Bounds on the spin states of a ligand-bridged ring of three spin-1/2 ions, with an extra electron

The cluster has six orbitals and 10 electrons, with model parameters in eV:
- ions A, B and C: orbital d₁ at ε = −2; U = 4
- ligands L, M and P: orbital p at ε = −4; U = 4
Each atom has Σ εᵢnᵢ + U Σ nᵢ↑nᵢ↓. The hopping −t Σσ (c†ᵢσ cⱼσ + h.c.) has t = 1.5 for A(d₁)–L(p), B(d₁)–L(p), B(d₁)–M(p), C(d₁)–M(p), C(d₁)–P(p) and A(d₁)–P(p); t = −0.5 for L(p)–M(p), M(p)–P(p) and P(p)–L(p).

E(S) is this finite model's lowest energy with total spin S, measured from −16 eV, the rounded minimum without hopping. Which spin is lowest, and how much of the Hilbert space does a proof need?

Bounds are rounded outwards (lower ones down, upper ones up, after a tiny safety margin that can shift even round values). Unless stated otherwise, differences and percentages come from the printed numbers, and those marked ≤ are rounded up.

Write n(s) for an atom with n electrons and spin s. The atomic multiplets used below are
- A, B and C: 0(0) at 0; 1(1/2) at −2; 2(0) at 0
- L, M and P: 0(0) at 0; 1(1/2) at −4; 2(0) at −4

Sort the states of spin S into classes by the multiplet on each atom, merging classes that differ by a symmetry of the bond pattern. If a state's parts have lengths xₖ, then ⟨H⟩ ≥ Σ fₖxₖ² − 2Σ τₖₗxₖxₗ, where fₖ is class k's atomic energy and τₖₗ, for l < k, is the norm of the hopping between two classes. So this comparison matrix's lowest eigenvalue bounds E(S) from below. The matrix has six classes for S = 0 and four classes for S = 1. Hopping within a class lowers f by the amount shown.

class | A L B M C P | f | τ to earlier rows, S = 0 | τ to earlier rows, S = 1 | x² at the bound, S = 0 | true weight
1 | 2(0) 2(0) 1(1/2) 2(0) 1(1/2) 2(0) | 0 | – | – | 0.297 | 0.297
2 | 2(0) 2(0) 1(1/2) 2(0) 2(0) 1(1/2) | 2 | 3.00 to 1 | 2.60 to 1 | 0.217 | 0.217
3 | 2(0) 2(0) 2(0) 2(0) 1(1/2) 1(1/2) | 2 | 2.12 to 1, 0.707 to 2, 0.500 within | 2.12 to 1, 0.707 to 2, 0.500 within | 0.291 | 0.291
4 | 2(0) 2(0) 2(0) 1(1/2) 2(0) 1(1/2) | 4 | 3.00 to 2, 2.12 to 3, 1.00 within | 2.60 to 2, 2.12 to 3, 0.500 within | 0.132 | 0.132
5 | 2(0) 2(0) 2(0) 2(0) 0(0) 2(0) | 4 | 3.00 to 3 | no such state | 0.035 | 0.035
6 | 2(0) 2(0) 2(0) 2(0) 2(0) 0(0) | 8 | 3.00 to 3, 1.41 to 4 | no such state | 0.028 | 0.028

With their entries unrounded, the matrices' lowest eigenvalues are at least −4.6615 and −3.6131. Next, keep all states below a cut in f. Alone they give an upper bound. Keeping their coupling to the rest, whose own block is replaced by floors from its comparison matrix, gives a lower bound. For S = 0 the cuts keep 3, 12 and 18 of 21 states. The last row is a verified diagonalization, and the others took 0.04 s in all.

method | E(0) | E(1)
classes by charge alone | ≥ −4.662 | ≥ −3.614
classes by multiplet | ≥ −4.662 | ≥ −3.614
cut at 1 eV | [−4.662, 0.001] | [−3.614, 0.001]
cut at 3 eV | [−4.662, −3.154] | [−3.244, −2.795]
cut at 6 eV | [−4.662, −4.322] | [−3.244, −3.243]
all states | [−4.6615, −4.6614] | [−3.2440, −3.2439]

For S = 0 the multiplet bound is tight to 10⁻⁶ eV before rounding. The ground state is a singlet, and the triplet is 1417.4 to 1417.6 meV higher. Given its upper bound, the rows down to classes by charge alone already exclude the other spin shown.

With every hopping scaled, the bound by multiplet and a numerical eigenvector give these brackets.

factor | E(0) | E(1) | width/|E(0)|
0.25 | [−0.43631, −0.43630] | [−0.358, −0.341] | ≤0.01%
0.5 | [−1.58091, −1.58090] | [−1.257, −1.154] | ≤0.01%
1.5 | [−8.02493, −8.02492] | [−6.169, −5.518] | ≤0.01%
2 | [−11.47145, −11.47144] | [−8.782, −7.854] | ≤0.01%